Bounds on the magnetization of the Hubbard model on a chain with hexagons and five sites per cell at n = 2/5

Spin-½ electrons move on an infinite one-dimensional lattice with sites A, B, C, D and E in each cell. Each cell's bonds, with the far end's cell offset in brackets, are of four types:
  α: A–E, B–E
  β: C–E, D–E
  γ: A–C(1), D–B(1)
  δ: B–A(1)
Coordination numbers are 3 for A and B, 2 for C and D, and 4 for E.

  H = −Σ_bonds t T_ij + Σ_sites U d_i,

with T_ij = Σ_σ (c†_iσ c_jσ + h.c.), n_i = n_i↑ + n_i↓ and d_i = n_i↑ n_i↓. Here t = 1 and U = 6. There are n = 2/5 electrons per site, or 2 per cell. Let m be twice the total Sᶻ per site, and e(m) the lowest energy per site at that m. How large can m be in a ground state, with and without a field term −b m?

Bounds are rounded outwards (lower ones down, upper ones up), and the lines' intercepts down. Percentages come from the printed numbers.

Lower bounds come from Anderson's argument. In a symmetry-averaged state equivalent terms have equal means, so one cell of H − μ Σ n_i − 2bSᶻ has the same mean as any cluster operator h with the same total coefficient for each type of term. That mean is at least the lowest level of h over all particle numbers, or the sum of these if several clusters share h. The equivalent sites are A ~ B and C ~ D. The coefficients are optimized on the sites B0 A1 E1 C2 (I) and B0 A1 C2 E2 (II), and then on A0 B0 D0 E0 A1 C1 E1, there with T_ij and S_i·S_j allowed on further pairs (S_i the spin at i), in 3 s a point. Sites are named by position, so B1 is site B of cell 1. Upper bounds are from matrix-product states of bond dimension up to 56. The gap between the two is given relative to the energy 0.760 that the lowest trial state gains over uncorrelated sites, filled at random so as to minimize just the on-site terms. These have energy 0.

At m = 2/15, with sites numbered from 1 as listed, the coefficients on four sites, at μ = −1.6 and b = 0.32, round to
  h on I = −2 T_23 − 1.07 T_24 − 0.81 T_12 + 1.07 d_1 + 8.71 d_2 + 3.92 d_4 + 4.08 d_3 + 0.31 n_1 + 2.32 n_2 + 0.47 n_4 + 0.62 n_3 − 0.66 Sᶻ_1 − 0.4 Sᶻ_2 − 0.84 Sᶻ_4 − 0.69 Sᶻ_3.
  h on II = −2 T_34 − 0.93 T_23 − 0.19 T_12 − 0.09 d_1 + 2.31 d_2 + 8.08 d_3 + 1.92 d_4 + 0.11 n_1 + 0.46 n_2 + 2.73 n_3 + 0.98 n_4 − 0.14 Sᶻ_1 − 0.08 Sᶻ_2 − 0.44 Sᶻ_3 + 0.05 Sᶻ_4.
With 0, 1, 2, … electrons the lowest levels are about 0.00, −1.441, −1.445, −1.33, −0.25, 1.94, 6.56, 13.19, 25.22 on I; 0.00, −0.682, −0.683, −0.675, −0.41, 0.92, 3.62, 9.19, 20.78 on II. The proved minima give e ≥ [−1.4450 − 0.6835 − 1.6 × 2 + 0.32 × 2/3]/5 ≥ −1.024. A separate certificate, not shown, has less rounded coefficients, and its own minima over all particle numbers give −1.023.

At m = 4/15, the coefficients on four sites, at μ = −1.42 and b = 0.44, round to
  h on I = −2 T_23 − 1.33 T_24 − 0.89 T_12 + 0.53 d_1 + 9.67 d_2 + 4.18 d_4 + 4.05 d_3 + 0.39 n_1 + 2.19 n_2 + 0.59 n_4 + 0.47 n_3 − 0.79 Sᶻ_1 − 0.66 Sᶻ_2 − 1.18 Sᶻ_4 − 0.94 Sᶻ_3.
  h on II = −2 T_34 − 0.67 T_23 − 0.11 T_12 − 0.07 d_1 + 1.87 d_2 + 7.82 d_3 + 1.95 d_4 + 0.08 n_1 + 0.18 n_2 + 2.25 n_3 + 0.95 n_4 − 0.07 Sᶻ_1 − 0.24 Sᶻ_2 − 0.58 Sᶻ_3 + 0.06 Sᶻ_4.
The levels are about 0.00, −1.795, −1.800, −1.800, −0.99, 1.11, 6.05, 12.72, 25.71 on I; 0.00, −0.806, −0.806, −0.800, −0.67, 0.27, 2.43, 7.58, 18.49 on II. The proved minima give e ≥ [−1.7999 − 0.8063 − 1.42 × 2 + 0.44 × 4/3]/5 ≥ −0.972. A separate certificate with less rounded coefficients gives −0.971.

The table's other lower bounds, including all those on 7 sites, come from separate certificates that are not shown. Unless stated otherwise, what follows uses the better lower bound in each row. Full polarization is m = 2/5. Each certificate holds at every m, as a line of slope b below e(m).
m | lower bound, 4 sites | lower bound, 7 sites | upper bound | gap | the better bound's line
0 | −1.040 | −0.908 | −0.760 | 19% | −0.908
2/15 | −1.023 | −0.906 | −0.757 | 20% | −0.932 + 0.192m
1/5 | −0.999 | −0.891 | −0.750 | 19% | −0.942 + 0.253m
4/15 | −0.971 | −0.873 | −0.745 | 17% | −0.952 + 0.296m
2/5 | −0.905 | −0.825 | −0.698 | 17% | –
At full polarization any large enough b will do, so no line is listed.

Without a field, no line may lie above a trial energy at the ground state's m. Here the state with m = 0 reaches −0.760, and the table's lines give no useful limit on m. By convexity and spin reversal e(0) is the minimum, so full polarization costs at most −0.698 + 0.908 = 0.21 per site. These bounds do not show that it costs anything.

Convexity also brackets the field that holds a given m between chords (lower limits under 0.01 are left out):
  m = 2/15: b ≤ (−0.698 + 0.906)/(4/15) ≤ 0.78
  m = 1/5: b ≤ (−0.698 + 0.891)/0.2 ≤ 0.97
  m = 4/15: b ≤ (−0.698 + 0.873)/(2/15) ≤ 1.32